The Hartree–Fock weight in CP, from energy moments

CP has a bond of 1.55 Å, with z pointing from C to P. Ĥ is the Coulomb Hamiltonian of 9 electrons (12 more are frozen) in 8 orbitals: 5σ² 6σ² 2π⁴ 7σ¹ of Hartree–Fock (ROHF) in cc-pVTZ, and the 3 virtual combinations closest to the STO-3G space. Its rounded integrals define a finite-basis problem, not the continuum one. Energies are in mEh, with totals counted from E(ROHF) = −378.477 Eh. The spin-averaged Fock levels are 5σ −960 (53% on C), 6σ −558 (83% on P), 2π −394, 7σ −250 (90% on C), 3π 186 and 8σ 655 (61% on P). Percentages are uncertified weights of orbitals on atoms and, below, of vectors in excitations i → a of the ROHF determinant (only the largest are listed).

ψ is the lowest of 616 ²A₁ states (in C₂v), with energy E₀. Bound w = |⟨Φ|ψ⟩|², for the ROHF determinant Φ, from its Lanczos coefficients a_k (diagonal) and b_k, which encode its energy moments, and a sharp floor under the second level. Bounds are rounded outwards. Widths are taken from the printed bounds; other table entries, intermediate steps and diagnostics use unrounded values.

As exceptions, (V/D)², the share of the variance and the share of the slack come from the printed numbers.

The second ²A₁ level (57% 6σ → 7σ), rounded down, is β = 71. A verified Cholesky factorization of Ĥ − β plus a rank-one term proves that only ψ lies below it (this step needs the whole matrix, and is not timed below). So w is Φ's whole weight below 71. These are the heaviest excitations in ψ, each with the norm V and mean energy D of its part of ĤΦ, and the first-order weight (V/D)² (all uncertified):
excitation | coupling V | energy D | (V/D)² | weight in ψ
2π² → 3π² | 243 | 942 | 0.067 | 0.054
2π → 3π | 32 | 198 | 0.026 | 0.019
6σ 2π → 7σ 3π | 87 | 894 | 0.0095 | 0.0097
5σ 2π → 3π 8σ | 158 | 1776 | 0.0079 | 0.0062
6σ² → 3π² | 79 | 1014 | 0.0061 | 0.0045

Their V² make up 68% of the variance, b₁² = 380.99². With a₁ = 0, Cantelli's inequality gives w ≥ 71²/(71² + 380.99²) ≈ 0.033. Next, a₂ = 1533.69, so the Ritz values are 766.845 ∓ √(766.845² + 380.99²) = −89.43 and 1623.12. As E₀ is below the first, averaging (Ĥ − 1623.12)² in Φ gives w ≤ (380.99² + 1623.12²)/1712.55² ≈ 0.948 (Gauss). For the other side, the pivots of the Lanczos matrix minus β start from d₁ = −71, with d₂ = 1533.69 − 71 + 380.99²/71 = 3507.1. Closing the chain with a* = β + b₂²/d₂ = 71 + 765.85²/3507.1 = 238.2 makes β an eigenvalue, with the levels −249.7, 71 and 1950.6 (Gauss–Radau) and the lowest eigenvector (1, −0.6554, 1.0287). No spectrum with these moments has less weight below β (Chebyshev–Markov–Stieltjes), so w ≥ 1/(1 + 0.6554² + 1.0287²) ≈ 0.401.

Repeating this for 10 steps (3 ms to find a_k and b_k), the lowest levels also enclose E₀ (Lehmann, Ritz). The last column uses the uncertified w = 0.8837:
k | a_k | b_k | d_k | a* | E₀ ≥ | E₀ ≤ | w ≥ | w ≤ | width/(1 − w)
1 | 0 | 381 | −71 | −1973 | −2044.5 | 0 | 0.033 | 1 | 8.3
2 | 1534 | 766 | 3507 | 238 | −249.7 | −89.4 | 0.401 | 0.948 | 4.7
3 | 2238 | 1086 | 1999 | 661 | −141.1 | −104.5 | 0.707 | 0.924 | 1.9
4 | 2332 | 1207 | 1671 | 943 | −121.6 | −109.2 | 0.817 | 0.910 | 0.80
5 | 2323 | 1230 | 1380 | 1167 | −116.8 | −111.4 | 0.853 | 0.901 | 0.41
6 | 2465 | 1277 | 1298 | 1328 | −115.2 | −112.6 | 0.867 | 0.894 | 0.23
7 | 2582 | 1112 | 1254 | 1057 | −114.5 | −113.3 | 0.874 | 0.889 | 0.13
8 | 2402 | 1005 | 1346 | 822 | −114.02 | −113.61 | 0.8797 | 0.8856 | 0.051
9 | 2388 | 1224 | 1567 | 1028 | −113.86 | −113.68 | 0.8820 | 0.8847 | 0.023
10 | 2458 | 1418 | 1430 | 1477 | −113.802 | −113.722 | 0.8828 | 0.8843 | 0.013

At k = 3, 81% of the slack is in the lower bound, whose spectrum puts 0.24 at 71. The true second level has 0.00042, and the heaviest excited levels have 0.026 at 146 (66% 2π → 3π), 0.0099 at 300 (39% 6σ 2π → 7σ 3π) and 0.0066 at 765 (42% 6σ 2π² → 7σ 3π²), uncertified. Lowering β to −21 or −77 would leave w ≥ 0.403 or 0.056. Knowing E₀ = −113.76 would give Eckart's w ≥ 71/184.76 ≈ 0.384, and Gordon's w ≤ 1/(1 + (113.76/380.99)²) ≈ 0.919, and then [0.800, 0.901] at k = 2, [0.859, 0.893] at k = 3 and [0.873, 0.888] at k = 4.

Varying C–P, with new orbitals each time:
C–P | b₁ | a₂ | b₂ | β | w ≥ (Cantelli) | w at k = 2 | w later | heaviest excitation
1.30 Å | 355 | 1749 | 805 | 124 | 0.108 | [0.567, 0.964] | [0.9225, 0.9253] at k = 8 | 3.5% 2π² → 3π²
1.55 Å | 381 | 1534 | 766 | 71 | 0.033 | [0.401, 0.948] | [0.8820, 0.8847] at k = 9 | 5.4% 2π² → 3π²
1.80 Å | 398 | 1342 | 745 | 2 | 2×10⁻⁵ | [0.186, 0.931] | [0.8318, 0.8364] at k = 10 | 7.9% 2π² → 3π²
2.10 Å | 391 | 1150 | 737 | −70 | none | [0.023, 0.914] | [0.7487, 0.7524] at k = 13 | 11% 2π² → 3π²
2.50 Å | 329 | 921 | 700 | −122 | none | [0, 0.908] | [0.5467, 0.5504] at k = 17 | 10% 2π² → 3π²

So w falls at each step from 1.30 Å to 2.50 Å.